Sturmian bounds for Be₂He₄H¹⁶⁺ as a piece of the triangular lattice

Nuclei 1–7, of charges 4, 2, 2, 1, 2, 2, 4, are fixed in the xy plane at (0,2), (1,1), (2,0), (3,1), (4,0), (5,1) and (6,2), with x in units of 0.4 and y in units of 0.4√3. An electron in ℝ³, at distances r₁, …, r₇ from them, has H = −½Δ − 4/r₁ − 2/r₂ − 2/r₃ − 1/r₄ − 2/r₅ − 2/r₆ − 4/r₇ in atomic units. We enclose its ground energy E.

Bounds are rounded outwards (lower ones down, upper ones up), and the ratios Mv/v up for E's lower bound and down for its upper one. Gaps and percentages of −E come from the printed bounds.

The point group C₂v makes the sites within {1,7}, {2,6} and {3,5} equivalent. The table gives the distances Rᵢⱼ, the potential of the other charges Zⱼ, and ⟨H⟩ (rounded up) in each nucleus's own 1s orbital. Distances, overlaps and matrices are shown rounded, but used unrounded.
site | to 1 | to 2 | to 3 | to 4 | to 5 | to 6 | to 7 | Σ Zⱼ/Rᵢⱼ | 1s energy
1 | 0 | 0.8 | 1.6 | 1.39 | 2.12 | 2.12 | 2.4 | 8.03 | −16.0
2 | 0.8 | 0 | 0.8 | 0.8 | 1.39 | 1.6 | 2.12 | 13.3 | −14.3
3 | 1.6 | 0.8 | 0 | 0.8 | 0.8 | 1.39 | 2.12 | 12.1 | −13.3
4 | 1.39 | 0.8 | 0.8 | 0 | 0.8 | 0.8 | 1.39 | 15.8 | −11.7
Site 1 gives E ≤ −16.0, and merging all 17 units of charge gives E ≥ −144.5.

In the inner product of −½Δ + k²/2, k/rᵢ = Σₙ Pᵢₙ/n, where Pᵢₙ projects on the n² Sturmians of shell n about site i (hydrogen orbitals, all with exponent k). So H ≥ −k²/2 exactly when K = Σ ZᵢPᵢₙ/n is at most k (Birman–Schwinger). Past shell N, replacing 1/n by 1/(N+1) raises K and gives a lower bound on E, while replacing it by 0 gives an upper bound. As Σₙ Pᵢₙ = 1, either leaves a finite matrix.

For N = 1, K ≤ 8.5 + ½Σ ZᵢPᵢ₁, and that sum's nonzero eigenvalues are those of Mᵢⱼ = S(Rᵢⱼ)Zⱼ, with the overlap S(R) = (1+kR)e^(−kR). For a positive v, the top one lies between the least and greatest (Mv)ᵢ/vᵢ (Collatz–Wielandt). At k = 10.6, S(0.8) = 0.0020 and the rest are under 0.0005. With v = 1 the greatest ratio is 4.004. So K ≤ 8.5 + 4.004/2 ≤ 10.6, and E ≥ −56.18.
For the upper bound, K ≥ Σ ZᵢPᵢ₁. At k = 4.1, S(0.8) = 0.161, S(1.39) = 0.023, S(1.6) = 0.011, S(2.12) = 0.0016 and S(2.4) = 0.00058. Here are M, with its columns summed over equivalent sites, and a v:
M | 1,7 | 2,6 | 3,5 | 4 | v | Mv/v
1 | 4.002 | 0.325 | 0.025 | 0.023 | 12 | 4.114
2 | 0.651 | 2.021 | 0.368 | 0.161 | 4 | 4.105
3 | 0.049 | 0.368 | 2.322 | 0.161 | 1 | 4.546
4 | 0.182 | 0.644 | 0.644 | 1 | 1 | 6.407
So K reaches 4.105 ≥ 4.1, and E ≤ −8.405.

More shells, with k tuned, give these bounds in interval arithmetic. Only functions invariant under C₂v are needed, as the ground state is positive.
N | functions | tail 17/(N+1) | lower | upper | gap/(−E) | time
1 | 4 | 17/2 | −55.2 | −8.4 | 283% | 10 ms
2 | 15 | 17/3 | −34.8 | −9.7 | 152% | 10 ms
3 | 37 | 17/4 | −26.5 | −11.5 | 91% | 10 ms
4 | 73 | 17/5 | −22.4 | −13.3 | 55% | 20 ms
6 | 202 | 17/7 | −18.6 | −15.3 | 20% | 50 ms
8 | 430 | 17/9 | −17.4 | −16.0 | 8.5% | 0.1 s
12 | 1295 | 17/13 | −16.86 | −16.44 | 2.5% | 2.5 s
14 | 1988 | 17/15 | −16.79 | −16.51 | 1.7% | 7.1 s
From N = 8 to 14 the gap falls like N^−2.9. The upper bound passes site 1's −16.0 by N = 12. An uncertified Ritz calculation in 373 Gaussians gives −16.67.

A cut only misprices the weight beyond it. Here, uncertified, are the N = 14 trial state's weights ⟨Pᵢₙ⟩ in percent, the Gaussians' ⟨1/rᵢ⟩ = −∂E/∂Zᵢ, and the same derivative of the N = 2 lower bound.
site | n=1 | 2 | 3 | 4 | 5 | 6 | n>6 | ⟨1/rᵢ⟩ | at N=2
1 | 24.4 | 9.0 | 6.6 | 6.7 | 7.1 | 8.4 | 37.8 | 1.65 | 5.55
2 | 10.9 | 15.1 | 16.2 | 12.3 | 9.4 | 8.8 | 27.3 | 1.18 | 2.78
3 | 3.2 | 7.8 | 12.8 | 14.6 | 13.7 | 13.3 | 34.6 | 0.804 | 2.77
4 | 7.6 | 14.9 | 18.6 | 18.6 | 15.9 | 9.1 | 15.3 | 1.09 | 2.77
So ⟨−½Δ⟩ ≈ −16.67 + 8×1.65 + 4×1.18 + 4×0.804 + 1.09 ≈ 5.6. Cutting only some sites from 8 shells to 2 drops the lower bound from −17.37 to −21.95 for {1,7} (28% of −E), −21.63 for {3,5} (26%), −20.65 for {2,6} (20%) and −18.13 for {4} (4.6%).

Taking one nucleus away, with the others fixed, releases its repulsion less the rise in E:
removed | N | new E | repulsion lost | net energy released
1 | 9 | [−15.07, −14.40] | [32.11, 32.12] | [29.72, 30.68]
2 | 9 | [−16.0, −14.9] | [26.66, 26.67] | [24.7, 26.2]
3 | 9 | [−16.0, −14.8] | [24.16, 24.17] | [22.1, 23.7]
4 | 12 | [−15.95, −15.40] | [15.77, 15.78] | [14.38, 15.22]
Losing nucleus 1 provably releases most among these.